The zero-point energy of springs on an infinite decorated chain of three sites per cell

Each site has a position x and a momentum p = −i∂/∂x. H is the sum of h over all shifts of the site numbers by multiples of 3. Enclose the ground-state energy per cell, e₀, for
  (a) 2h = p₁² + p₂² + p₃² + 4x₁² + 4x₂² + 4x₃² + 2(x₁ − x₂)² + 2(x₂ − x₃)² + 3(x₂ − x₄)² + 2(x₂ − x₅)² + 3(x₂ − x₆)²
  (b) 2h = p₁² + p₂² + p₃² + 4x₁² + x₂² + 4x₃² + 2(x₁ − x₂)² + 2(x₂ − x₃)² + 2(x₂ − x₄)² + (x₂ − x₅)² + 2(x₂ − x₆)²

Bounds are rounded outwards (lower ones down, upper ones up), and the rounded matrix W has its diagonal lowered where the proof needs it. Percentages come from the rounded numbers as printed.

(a) The potential is xᵀKx/2, with K = {K₁₁ = 9, K₁₂ = −2, K₂₂ = 18, K₂₃ = −2, K₂₄ = −3, K₂₅ = −2, K₂₆ = −3, K₃₃ = 9}, symmetric and periodic, with traces taken per cell. Dropping the springs gives e₀ ≥ 3, and a product of Gaussians gives e₀ ≤ ½Σ√Kᵢᵢ = 3 + 3√2/2 ≤ 5.1214. The exact answer is ½ tr √K, so let W be a rounded, symmetric √K. With A = ∇ + Wx and R = K − W², 2H = A†·A + ΣWᵢᵢ + xᵀRx. If R is diagonally dominant then R ⪰ 0, and ½ tr W is a lower bound. The energy of the state exp(−xᵀWx/2) exceeds that by ¼ tr(RW⁻¹), which is at most (tr R)/(4w) if W ⪰ w > 0.

Take W = {W₁₁ = 2.6, W₁₂ = −0.3, W₂₂ = 3.8, W₂₃ = −0.3, W₂₄ = −0.4, W₂₅ = −0.3, W₂₆ = −0.4, W₃₃ = 2.6}.
Then R = {R₁₁ = 1.99, R₁₂ = −0.2, R₁₃ = −0.25, R₁₄ = −0.12, R₁₅ = −0.09, R₁₆ = −0.12, R₂₂ = 2.88, R₂₃ = −0.2, R₂₄ = −0.53, R₂₅ = 0.04, R₂₆ = −0.53, R₂₇ = −0.12, R₂₈ = −0.09, R₂₉ = −0.12, R₃₃ = 1.99, R₃₄ = −0.12, R₃₅ = −0.09, R₃₆ = −0.12}, whose diagonal dominates by 0.32, 0.74, 0.32. So e₀ ≥ 4.5. Gershgorin's discs give w = 1.8, and e₀ ≤ 4.5 + 6.86/(4·1.8) = 1963/360 ≤ 5.4528, which does not improve on the earlier upper bound.

Keeping only the entries with |i − j| ≤ 6, take W = {W₁₁ = 2.86, W₁₂ = −0.3, W₁₃ = −0.04, W₁₄ = −0.02, W₁₅ = −0.02, W₁₆ = −0.02, W₂₂ = 4.06, W₂₃ = −0.3, W₂₄ = −0.44, W₂₅ = −0.28, W₂₆ = −0.44, W₂₇ = −0.02, W₂₈ = −0.02, W₃₃ = 2.84, W₃₄ = −0.02, W₃₅ = −0.02, W₃₆ = −0.02}.
Then R = {R₁₁ = 0.5328, R₁₂ = −0.0836, R₁₃ = −0.0576, R₁₄ = −0.034, R₁₅ = 0.0328, R₁₆ = −0.0256, R₁₇ = −0.0156, R₁₈ = −0.0124, R₁₉ = −0.0096, R₁,₁₀ = −0.0004, R₁,₁₁ = −0.0004, R₂₂ = 0.7904, R₂₃ = −0.0892, R₂₄ = −0.0752, R₂₅ = −0.0224, R₂₆ = −0.0784, R₂₇ = −0.0084, R₂₈ = 0.0604, R₂₉ = −0.1476, R₂,₁₀ = −0.0148, R₂,₁₁ = −0.0116, R₂,₁₂ = −0.0092, R₂,₁₃ = −0.0004, R₂,₁₄ = −0.0004, R₃₃ = 0.6472, R₃₄ = −0.0344, R₃₅ = 0.0324, R₃₆ = −0.026, R₃₇ = −0.0156, R₃₈ = −0.0124, R₃₉ = −0.0096, R₃,₁₀ = −0.0004, R₃,₁₁ = −0.0004}, whose diagonal dominates by 0.0616, 0.0032, 0.0632. So e₀ ≥ 4.88. Gershgorin's discs give w = 1.92, and e₀ ≤ 4.88 + 1.9704/(4·1.92) ≤ 5.1366, which does not improve on the earlier upper bound.

Hence 4.88 ≤ e₀ ≤ 5.1214, a gap of 11% of the upper bound on what the springs add (5.1214 − 3 = 2.1214). Numerically (uncertified) e₀ ≈ 5.0288, so the lower bound has 62% of the slack.

(b) Now K = {K₁₁ = 8, K₁₂ = −2, K₂₂ = 11, K₂₃ = −2, K₂₄ = −2, K₂₅ = −1, K₂₆ = −2, K₃₃ = 8}. Without springs, e₀ ≥ 5/2 = 2.5, and a product of Gaussians gives e₀ ≤ ½Σ√Kᵢᵢ = 2√2 + √11/2 ≤ 4.4868.

Take W = {W₁₁ = 2.5, W₁₂ = −0.4, W₂₂ = 3, W₂₃ = −0.4, W₂₄ = −0.4, W₂₅ = −0.2, W₂₆ = −0.4, W₃₃ = 2.5}.
Then R = {R₁₁ = 1.43, R₁₂ = 0.12, R₁₃ = −0.32, R₁₄ = −0.16, R₁₅ = −0.08, R₁₆ = −0.16, R₂₂ = 1.28, R₂₃ = 0.12, R₂₄ = 0.12, R₂₅ = −0.12, R₂₆ = 0.12, R₂₇ = −0.08, R₂₈ = −0.04, R₂₉ = −0.08, R₃₃ = 1.43, R₃₄ = −0.16, R₃₅ = −0.08, R₃₆ = −0.16}, whose diagonal dominates by 0.07, 0.16, 0.07. So e₀ ≥ 4. Gershgorin's discs give w = 1, and e₀ ≤ 4 + 4.14/(4·1) = 5.035, which does not improve on the earlier upper bound.

Keeping only the entries with |i − j| ≤ 6, take W = {W₁₁ = 2.72, W₁₂ = −0.36, W₁₃ = −0.04, W₁₄ = −0.02, W₁₅ = −0.02, W₁₆ = −0.02, W₂₂ = 3.16, W₂₃ = −0.36, W₂₄ = −0.36, W₂₅ = −0.2, W₂₆ = −0.36, W₂₇ = −0.02, W₃₃ = 2.7, W₃₄ = −0.02, W₃₅ = −0.02, W₃₆ = −0.02}.
Then R = {R₁₁ = 0.3384, R₁₂ = 0.0112, R₁₃ = −0.0444, R₁₄ = −0.0368, R₁₅ = 0.0304, R₁₆ = −0.03, R₁₇ = −0.0152, R₁₈ = −0.0048, R₁₉ = −0.008, R₁,₁₀ = −0.0004, R₂₂ = 0.4148, R₂₃ = 0.004, R₂₄ = 0.0116, R₂₅ = −0.0168, R₂₆ = 0.0084, R₂₇ = 0.0312, R₂₈ = −0.0616, R₂₉ = −0.0872, R₂,₁₀ = −0.0044, R₂,₁₁ = −0.0004, R₂,₁₂ = −0.0004, R₃₃ = 0.4472, R₃₄ = −0.0372, R₃₅ = 0.03, R₃₆ = −0.0304, R₃₇ = −0.0152, R₃₈ = −0.0048, R₃₉ = −0.008, R₃,₁₀ = −0.0004}, whose diagonal dominates by 0.0048, 0.0288, 0.1004. So e₀ ≥ 4.29. Gershgorin's discs give w = 1.26, and e₀ ≤ 4.29 + 1.2004/(4·1.26) ≤ 4.5282, which does not improve on the earlier upper bound.

Hence 4.29 ≤ e₀ ≤ 4.4868, a gap of 9.9% of the upper bound on what the springs add (4.4868 − 2.5 = 1.9868). Numerically e₀ ≈ 4.3987, so the lower bound has 55% of the slack.